Temple's bound for an excited level of the bare nuclei of PH₂ with one electron, PH₂¹⁶⁺

Nuclei 1–3, of charges 1, 15, 1, are fixed in the xy plane with R₁₂ = 2.7, R₂₃ = 2.7 and an angle of 92° at 2, which the x axis bisects. An electron in ℝ³, at distances r₁, r₂, r₃ from them, has H = −½Δ − 1/r₁ − 15/r₂ − 1/r₃ in atomic units. We enclose the lowest level E that transforms like z under C₂v, about the centroid, from a trial function's mean ⟨H⟩ and variance σ².

Bounds are rounded outwards (lower ones down, upper ones up), and gaps come from the printed numbers. Each basis's ⟨H⟩ and Eckart's numerator are rounded up, and ρ and Eckart's denominator down.

The point group C₂v makes the sites within {1,3} equivalent. The distances, which the sums use unrounded, are
site | to 1 | to 2 | to 3 | others' charge/distance, summed
1 | 0 | 2.7 | 3.88 | 5.81
2 | 2.7 | 0 | 2.7 | 0.741

All trial functions below have E's symmetry. If ρ is at most the next level of that symmetry, then ⟨(H−E)(H−ρ)⟩ ≥ 0, so E ≥ ⟨H⟩ − σ²/(ρ − ⟨H⟩) once ⟨H⟩ < ρ. Birman–Schwinger with N Sturmian shells on each of the 3 sites and a bounded tail certifies these floors under the first three such levels:
N | lowest | second | third | time
2 | −33.4 | −17.1 | −16.1 | 20 ms
4 | −31.3 | −14.6 | −14.6 | 20 ms
6 | −30.4 | −14.0 | −14.0 | 30 ms
8 | −29.9 | −13.7 | −13.7 | 60 ms
12 | −29.3 | −13.5 | −13.4 | 0.4 s
18 | −29.02 | −13.37 | −13.24 | 5.6 s
So take ρ = −13.4.

Now give each site Gaussians with exponents 0.5×2.5ʲ, j = 0–16 for p, 0–7 for d and 2–5 for f, and keep their combinations of that symmetry; the interval integrals take 2.8 s. Temple uses the Ritz vector, and Lehmann's bound is Temple's maximized over the basis, which grows in j or in angular momentum, whichever gives the smaller σ². The split is the percentage of σ² within 0.015 of a site, from 0.015 to 0.15, and beyond 0.15 (uncertified).
basis | size | ⟨H⟩ | σ² ≤ | split | Temple | Lehmann | its gap/(−E)
p, j≤4 | 10 | −28.17 | 127 | 1/83/16 | −36.8 | −29.4 | 4.3%
p, j≤6 | 14 | −28.848 | 23.9 | 11/86/3 | −30.40 | −29.25 | 1.4%
p, j≤8 | 18 | −28.862 | 2.12 | 64/33/3 | −29.00 | −28.97 | 0.37%
p, j≤11 | 24 | −28.86256 | 0.0920 | 44/2/54 | −28.8686 | −28.8681 | 0.019%
p, j≤16 | 34 | −28.86256 | 0.0525 | 1/3/96 | −28.8660 | −28.8657 | 0.011%
pd, j≤16 | 58 | −28.86261 | 0.0517 | 1/4/95 | −28.8660 | −28.8657 | 0.011%
pdf, j≤16 | 78 | −28.86262 | 0.0516 | 1/4/95 | −28.8660 | −28.8657 | 0.011%
In the last row Temple's bound is 0.0516/15.5 ≈ 0.0033 under ⟨H⟩, and beats the Sturmian floor −29.02.

Raising the top exponent from 763 to 11921 divides σ² by 23 and lifts Temple's bound by 0.13, while the unrounded ⟨H⟩ moves by 0.0002. In the row p, j≤4, Lehmann's vector cuts Temple's error, measured from −28.86262, 15-fold although only 32% of it is the wanted state; 29% is the last row's second Ritz state, at −13.3.

Leaving out some of the 78 functions moves the two unrounded bounds as follows:
left out | ⟨H⟩ rises by | Lehmann falls by
j>8 | 0.00017 | 0.10
exponents up to 1.25 | 0.00026 | 4.6×10⁻⁵
d | 5.9×10⁻⁵ | 1.5×10⁻⁵
f | 6.6×10⁻⁷ | 5.5×10⁻⁷
those on {1,3} | 6.1×10⁻⁶ | 2.1×10⁻⁶
those on {2} | 22 | no bound is left

With ρ = −17.1 from N = 2, Temple's last gap would be 0.0044 in place of 0.0033. Lehmann's method can't use the third floor, −13.3, as the second Ritz value, −13.28, isn't clearly under it. By Eckart's inequality, at most (⟨H⟩ − E)/(ρ − E) ≤ 0.0031/15.4 ≤ 0.00021 of the last Ritz vector's squared norm lies outside the true state. Altogether −28.8657 ≤ E ≤ −28.86262.